A one-dimensional mixture of one Bose gas and two Fermi gases with contact repulsion

Spinless particles fill an infinite line, with ħ = 1, total density 1 and pair potentials λc δ(x − x′). We bound the ground-state energy per particle, E, at λ = 0.02, 0.1, 0.5 and 10.

Species | Density | Mass | c with A | c with B | c with C
A (boson) | 0.3 | 1 | 2 | 2 | 1
B (fermion) | 0.1 | 1 | 2 | – | 1
C (fermion) | 0.6 | 5 | 1 | 1 | –

Bounds on E and e(γ) are rounded outwards (lower ones down, upper ones up). Gaps come from the printed numbers.

A Lieb–Liniger gas of density n, inverse mass μ and coupling g has the energy density μn³e(γ)/2, with γ = g/(μn). Here e rises from γ at weak coupling to π²/3, and is enclosed from its integral equation, at the unrounded γ. The lowest state of any symmetry is bosonic, so this is a lower bound for any set of species that share μ and g. Split H into such pieces, where the μ's of those that hold a species add to at most its 1/mass, and the g's of those that hold a pair to at most its λc. The pieces' energies add to a lower bound. Like fermions never meet, so their coupling counts as ∞.

λ | Piece | n | μ | g | γ | e(γ) ≥ | Energy
0.02 | ABC | 1 | 0.0053 | 0.02 | 3.77 | 1.536 | 0.00407
0.02 | AB | 0.4 | 0.11 | 0.02 | 0.455 | 0.3377 | 0.00119
0.02 | B | 0.1 | 0.8847 | ∞ | ∞ | 3.289 | 0.00145
0.02 | C | 0.6 | 0.1947 | ∞ | ∞ | 3.289 | 0.06916
So E ≥ 0.0758.
0.1 | ABC | 1 | 0.027 | 0.1 | 3.70 | 1.521 | 0.02053
0.1 | AB | 0.4 | 0.56 | 0.1 | 0.446 | 0.3326 | 0.00596
0.1 | B | 0.1 | 0.413 | ∞ | ∞ | 3.289 | 0.00068
0.1 | C | 0.6 | 0.173 | ∞ | ∞ | 3.289 | 0.06145
So E ≥ 0.0886.
0.5 | ABC | 1 | 0.13 | 0.5 | 3.85 | 1.552 | 0.1009
0.5 | AB | 0.4 | 0.867 | 0.5 | 1.44 | 0.8382 | 0.0233
0.5 | B | 0.1 | 0.003 | ∞ | ∞ | 3.289 | 5×10⁻⁶
0.5 | C | 0.6 | 0.07 | ∞ | ∞ | 3.289 | 0.0249
So E ≥ 0.149.
10 | ABC | 1 | 0.2 | 10 | 50.0 | 3.042 | 0.3042
10 | AB | 0.4 | 0.8 | 10 | 31.3 | 2.907 | 0.0744
So E ≥ 0.378.

From above, a group of species shares one Lieb–Liniger wavefunction, with μ averaged over its particles and g over its pairs. Groups that overlap are independent, and add the mean field λc n n′ for each two of their species. Separate domains divide the line; n is then the density inside one, and its energy is weighted by its share.

λ | Group | Domain (share) | n | μ | g | γ | e(γ) ≤ | Energy
0.02 | A | 1 (1) | 0.3 | 1 | 0.04 | 0.133 | 0.1139 | 0.00154
0.02 | B | 1 (1) | 0.1 | 1 | ∞ | ∞ | 3.290 | 0.00165
0.02 | C | 1 (1) | 0.6 | 0.2 | ∞ | ∞ | 3.290 | 0.07106
Mean field adds 0.00600, so E ≤ 0.0803.
0.1 | A | 1 (1) | 0.3 | 1 | 0.2 | 0.667 | 0.4641 | 0.00627
0.1 | B | 1 (1) | 0.1 | 1 | ∞ | ∞ | 3.290 | 0.00165
0.1 | C | 1 (1) | 0.6 | 0.2 | ∞ | ∞ | 3.290 | 0.07106
Mean field adds 0.03000, so E ≤ 0.1090.
0.5 | A | 1 (1) | 0.3 | 1 | 1 | 3.33 | 1.436 | 0.0194
0.5 | B | 1 (1) | 0.1 | 1 | ∞ | ∞ | 3.290 | 0.0016
0.5 | C | 1 (1) | 0.6 | 0.2 | ∞ | ∞ | 3.290 | 0.0711
Mean field adds 0.1500, so E ≤ 0.243.
10 | A | 1 (0.38) | 15/19 | 1 | 20 | 25.3 | 2.829 | 0.2645
10 | B | 2 (0.14) | 5/7 | 1 | ∞ | ∞ | 3.290 | 0.0839
10 | C | 3 (0.48) | 1.25 | 0.2 | ∞ | ∞ | 3.290 | 0.3084
So E ≤ 0.657.

Method | λ = 0.02 | λ = 0.1 | λ = 0.5 | λ = 10
E ≥, pieces of one species (0.08 s per λ) | 0.0742 | 0.0789 | 0.092 | 0.114
E ≥, pieces of up to two species (0.05 s) | 0.0751 | 0.0849 | 0.130 | 0.298
E ≥, pieces of up to three species (0.06 s) | 0.0758 | 0.0886 | 0.149 | 0.378
E ≤, all independent | 0.0803 | 0.1090 | 0.243 | 3.115
E ≤, one group | 0.8554 | 0.8554 | 0.856 | 0.856
E ≤, all apart | 0.1991 | 0.2603 | 0.387 | 0.657
E ≤, best grouping | 0.0803 | 0.1090 | 0.243 | 0.657
best gap/upper bound | 5.6% | 19% | 39% | 42%